Magnetization steps of spins 1/2 and 3/2 on a hexagonal bipyramid

Sites 1…6 have spin s = 3/2; sites 7, 8 have spin s = 1/2. H = Σ J Sᵢ·Sⱼ over 18 bonds:
J = 1 on the path 1–2–…–7, 1–6, 1–7, 1–8, 2–7, 2–8, 3–7, 3–8, 4–7, 4–8, 5–7, 5–8, 6–8
Bound the lowest energy E(S) of each total spin. With M the total Sᶻ, which M are provably the ground state's in H − hM?

Bounds on E(S) are rounded outwards (lower ones down, upper ones up). Gaps, steps and percentages come from the printed numbers.

The polarized state has E(10) = 6×2.25 + 12×0.75 = 22.5. A magnon Σ uᵢS⁻ᵢ lowers this by ε if εuᵢ = Σⱼ J sⱼ(uᵢ − uⱼ). Here Σⱼ J sⱼ is 4 on {1…6} and 9 on {7,8}, which leads to ε(ε − 5/2)²(ε − 11/2)²(ε − 7)(ε − 9)(ε − 10) = 0. The largest ε is 10. With each spin split into 2s spins 1/2, magnons are bosons whose hard cores and SᶻSᶻ repulsion (J > 0) only raise the energy, so E(10 − k) ≥ 22.5 − 10k, and ε is the saturation field. A mode with this ε has u = 1 on {1…6} and −9 on {7,8}.

For S = 8, split H − (126/13)M into solvable pieces and their symmetry images, whose minima add up to a lower bound. S(A) sums the spins on the sites A, and a ⊗ b → c gives the sizes of two spins and of their sum. M′ is a piece's own M:
  (7/13) S₁·S₂ − (21/13)M′ is least at 3/2 ⊗ 3/2 → 2: (7/13)×(−3/4) − (21/13)×2 = −189/52; likewise S₁·S₆, S₂·S₃, S₃·S₄, S₄·S₅ and S₅·S₆
  (3/26) S(1,2,7)² − (21/26)M′ is least at spin 5/2: (3/26)×(35/4) − (21/26)×(5/2) = −105/104 [12 images]
  (7/26) S(7,8)·S(1,2,4,5) − (21/13)M′ is least at 1 ⊗ 6 → 5: (7/26)×(−7) − (21/13)×5 = −259/26; likewise S(7,8)·S(1,3,4,6) and S(7,8)·S(2,3,5,6)
Bonds in several pieces get their full J: 7/13 + 2×3/13 = 1 on 1–2; 2×7/26 + 2×3/13 = 1 on 1–7 (and bonds equivalent by symmetry). The pieces' fields total 4×21/13 + 4×21/26 = 126/13 on 1…6; 3×21/13 + 6×21/26 = 126/13 on 7, 8. Subtract the squares' s(s+1) terms, 297/26. The sum is −6×189/52 − 12×105/104 − 3×259/26 − 297/26 = −978/13, so at M = S, E(S) ≥ −978/13 + (126/13)S.

A moment bound minimizes ⟨H⟩ requiring only ⟨O†O⟩ ≥ 0 for spin polynomials O of a given degree (at degree 3, scalars and vectors on connected sites), and that S² acts as S(S+1) in the moments used. From degree 2 it also uses two facts about a sector's lowest state: ⟨[H, Sᵢ·Sⱼ×Sₖ]⟩ = 0, and ⟨[O, [H, O]]⟩ ≥ 0 for O = Σ c Sᵢ·Sⱼ. At S = 8 the sizes are 5 (<0.1 s), 38 (<0.1 s) and 169 (0.3 s) moments. Certified bounds on E(S), with the pieces retuned for each S:
S | multiplets | magnons ≥ | pieces ≥ | degree 1 ≥ | degree 2 ≥ | degree 3 ≥ | trial ≤
9 | 7 | 12.500 | 12.205 | 0.022 | 12.499 | 12.499 | 12.500
8 | 26 | 2.500 | 2.307 | −5.399 | 3.499 | 3.499 | 3.501
7 | 70 | −7.500 | −3.206 | −10.154 | −1.660 | −1.501 | −1.499
6 | 149 | −17.500 | −8.500 | −14.242 | −6.148 | −5.954 | −5.937
5 | 259 | −27.500 | −13.500 | −17.663 | −9.960 | −9.759 | −9.732
4 | 376 | −37.500 | −16.500 | −20.416 | −13.093 | −12.910 | −12.879
3 | 456 | −47.500 | −19.500 | −22.501 | −15.541 | −15.394 | −15.360
2 | 450 | −57.500 | −22.500 | −23.915 | −17.305 | −17.192 | −17.165
1 | 334 | −67.500 | −22.500 | −24.650 | −18.381 | −18.294 | −18.276
0 | 124 | −77.500 | −22.500 | −24.501 | −18.760 | −18.693 | −18.687

Relative to the spectrum's width, about 22.5 + 18.687 = 41.187, the worst gaps to the trial energies are 143% for magnons (at S = 0), 13% for pieces (at S = 2), 30% for degree 1 (at S = 9), 0.55% for degree 2 (at S = 5) and 0.083% for degree 3 (at S = 3).

M = S is lowest wherever its trial energy − hS is below the lower bound − hS′ of every other spin S′. That proves these steps below saturation:
  M = 0 between h = 0 and −18.294 + 18.687 = 0.393
  M = 1 between h = −18.276 + 18.693 = 0.417 and −17.192 + 18.276 = 1.084
  M = 2 between h = −17.165 + 18.294 = 1.129 and −15.394 + 17.165 = 1.771
  M = 3 between h = −15.36 + 17.192 = 1.832 and −12.91 + 15.36 = 2.45
  M = 4 between h = −12.879 + 15.394 = 2.515 and −9.759 + 12.879 = 3.12
  M = 5 between h = −9.732 + 12.91 = 3.178 and −5.954 + 9.732 = 3.778
  M = 6 between h = −5.937 + 9.759 = 3.822 and −1.501 + 5.937 = 4.436
  M = 7 between h = −1.499 + 5.954 = 4.455 and 3.499 + 1.499 = 4.998
  M = 8 between h = 3.501 + 1.501 = 5.002 and 12.5 − 3.501 = 8.999
  M = 9 between h = 12.5 − 3.499 = 9.001 and 22.5 − 12.5 = 10
The widest of these, at 4/5 of the full M, spans 40% of the saturation field.